Effective mass along ∇x from the ground state's density, in a tetragonal lattice with space group P4₂/nnm

In the infinite continuum, H = −∇² + (∇²√ρ)/√ρ has ground state √ρ, where

ρ = 1 + 0.7 C₁ − 0.5 C₂ − 0.7 C₃
C₁ = sin x sin z − sin y sin z
C₂ = sin x sin y
C₃ = cos x cos y cos z

The coordinates are the phases of the reciprocal basis vectors, in which ∇² = ∂x² + ∂y² + 0.75∂z². For small k along ∇x the lowest band is φ|k|². Bound φ = m/m*, which is also a mean-field condensate's superfluid fraction at this density.

Bounds are rounded outwards (lower ones down, upper ones up). Percentages come from the printed numbers.

For periodic u, the state √ρ exp(iκ(x + u)) has energy κ²J, where J = ⟨ρ|∇(x + u)|²⟩ is a mean over the cell. The best u is exact to order κ², so φ = min J. Subdividing the cell proves 0.09 ≤ ρ ≤ 2.91, so φ ≥ 0.09. By Cauchy–Schwarz, any conserved current also gives a lower bound. A uniform one gives φ ≥ 1/⟨1/ρ⟩ ≥ 0.66, and straight streamlines (Leggett) the mean of each line's harmonic mean, φ ≥ 0.75. At fixed x, ρ averages to 1, so no u(x) improves on φ ≤ 1.

Any u has a residual r = ∇·ρ∇(x + u), and correcting it would lower J by exactly ⟨r (−∇·ρ∇)⁻¹ r⟩. Replacing ρ there by its extremes puts the minimum between J − R/0.09 and J − R/2.91, where R = ⟨r (−∇²)⁻¹ r⟩. These 15 waves are needed, with −∇²f = tf:

wave | t | mean square
f₁ = cos x sin z | 1.75 | 1/4
f₂ = cos x sin y | 2 | 1/4
f₃ = sin x cos y cos z | 2.75 | 1/8
f₄ = sin 2x | 4 | 1/2
f₅ = cos y sin 2z | 4 | 1/4
f₆ = sin 2y cos z | 4.75 | 1/4
f₇ = cos x sin y cos 2z | 5 | 1/8
f₈ = sin 2x sin y sin z | 5.75 | 1/8
f₉ = cos x cos 2y sin z | 5.75 | 1/8
f₁₀ = sin 2x cos 2z | 7 | 1/4
f₁₁ = sin 2x cos 2y | 8 | 1/4
f₁₂ = cos 2x cos y sin 2z | 8 | 1/8
f₁₃ = sin x sin 2y sin 2z | 8 | 1/8
f₁₄ = cos 2x sin 2y cos z | 8.75 | 1/8
f₁₅ = sin 2x cos 2y cos 2z | 11 | 1/8

∇x·∇C₁ = f₁, ∇x·∇C₂ = f₂ and ∇x·∇C₃ = −f₃. So u = 0 has r = 0.7 f₁ − 0.5 f₂ + 0.7 f₃ and R = 0.7²×(1/4)/1.75 + 0.5²×(1/4)/2 + 0.7²×(1/8)/2.75 ≈ 0.1235, giving −0.38 ≤ φ ≤ 0.96, which gains nothing from below. Next vary u in f₁, f₂ and f₃.

−∇·(C₁∇f₁) = −(1/2) f₂ + (1/2) f₄ + (5/4) f₇ − (7/8) f₁₀
−∇·(C₂∇f₁) = (11/8) f₈
−∇·(C₃∇f₁) = (3/8) f₅ + (7/8) f₁₂
−∇·(C₁∇f₂) = −(1/2) f₁ + (3/2) f₈ + (3/2) f₉
−∇·(C₂∇f₂) = (1/2) f₄ − f₁₁
−∇·(C₃∇f₂) = (1/2) f₆ + f₁₄
−∇·(C₁∇f₃) = (5/8) f₅ − (9/8) f₁₂ − (9/8) f₁₃
−∇·(C₂∇f₃) = (11/16) f₆ − (19/16) f₁₄
−∇·(C₃∇f₃) = (1/4) f₄ + (7/16) f₁₀ + (1/2) f₁₁ + (11/16) f₁₅

With coefficients c₁, c₂ and c₃, J = 1 − 0.35 c₁ + 0.25 c₂ − 0.175 c₃ + 0.4375 c₁² − 0.175 c₁c₂ + 0.5 c₂² + 0.34375 c₃². Near its minimum, u = 0.36 f₁ − 0.19 f₂ + 0.25 f₃ has J ≈ 0.891 and
r = 0.0035 f₁ + 0.006 f₂ + 0.0125 f₃ − 0.12975 f₄ − 0.014875 f₅ + 0.0194375 f₆ − 0.315 f₇ + 0.447 f₈ + 0.1995 f₉ + 0.2970625 f₁₀ + 0.1825 f₁₁ + 0.417375 f₁₂ + 0.196875 f₁₃ − 0.2814375 f₁₄ + 0.1203125 f₁₅.
Then R ≈ 0.0187 (its largest parts being 23% from f₈, 17% from f₁₀ and 15% from f₁₂), so 0.68 ≤ φ ≤ 0.89. The best u has the symmetry of ∇x·∇ρ, and all such waves up to a cutoff give:

symmetrized waves in u | J ≤ | φ ≥ | φ ≤ | width/(1 − φ) | time
3 with t ≤ 2.75 | 0.90 | 0.68 | 0.89 | 163% | 1 ms
7 with t ≤ 5 | 0.89 | 0.74 | 0.89 | 117% | 0.8 ms
16 with t ≤ 8.75 | 0.876 | 0.831 | 0.875 | 34% | 0.8 ms
38 with t ≤ 16 | 0.873 | 0.860 | 0.873 | 10% | 1 ms
84 with t ≤ 26.75 | 0.8716 | 0.8689 | 0.8715 | 2.0% | 2 ms
186 with t ≤ 45.75 | 0.87130 | 0.87094 | 0.87129 | 0.27% | 4 ms
414 with t ≤ 77 | 0.871258 | 0.871227 | 0.871257 | 0.023% | 18 ms
564 with t ≤ 95.75 | 0.871256 | 0.871244 | 0.871256 | 0.0093% | 38 ms

So 1.147768 ≤ m*/m ≤ 1.147785. The table's percentages take 1 − φ as 0.128744. Second order in ρ − 1 gives 1 − 0.1235, which is provably too high, by about 4.1% of 1 − φ. Along ∇z, φ lies in [0.861, 0.862], so that direction is heavier.

Changing the modulation gives:

ρ | second order | certified φ
1 + 0.35 C₁ − 0.25 C₂ − 0.35 C₃ | 0.969 | [0.969, 0.970]
1 − 0.35 C₁ + 0.25 C₂ + 0.35 C₃ | 0.969 | [0.963, 0.964]
1 − 0.5 C₂ − 0.7 C₃ | 0.946 | [0.942, 0.943]
1 + 0.7 C₁ − 0.5 C₂ | 0.899 | [0.900, 0.901]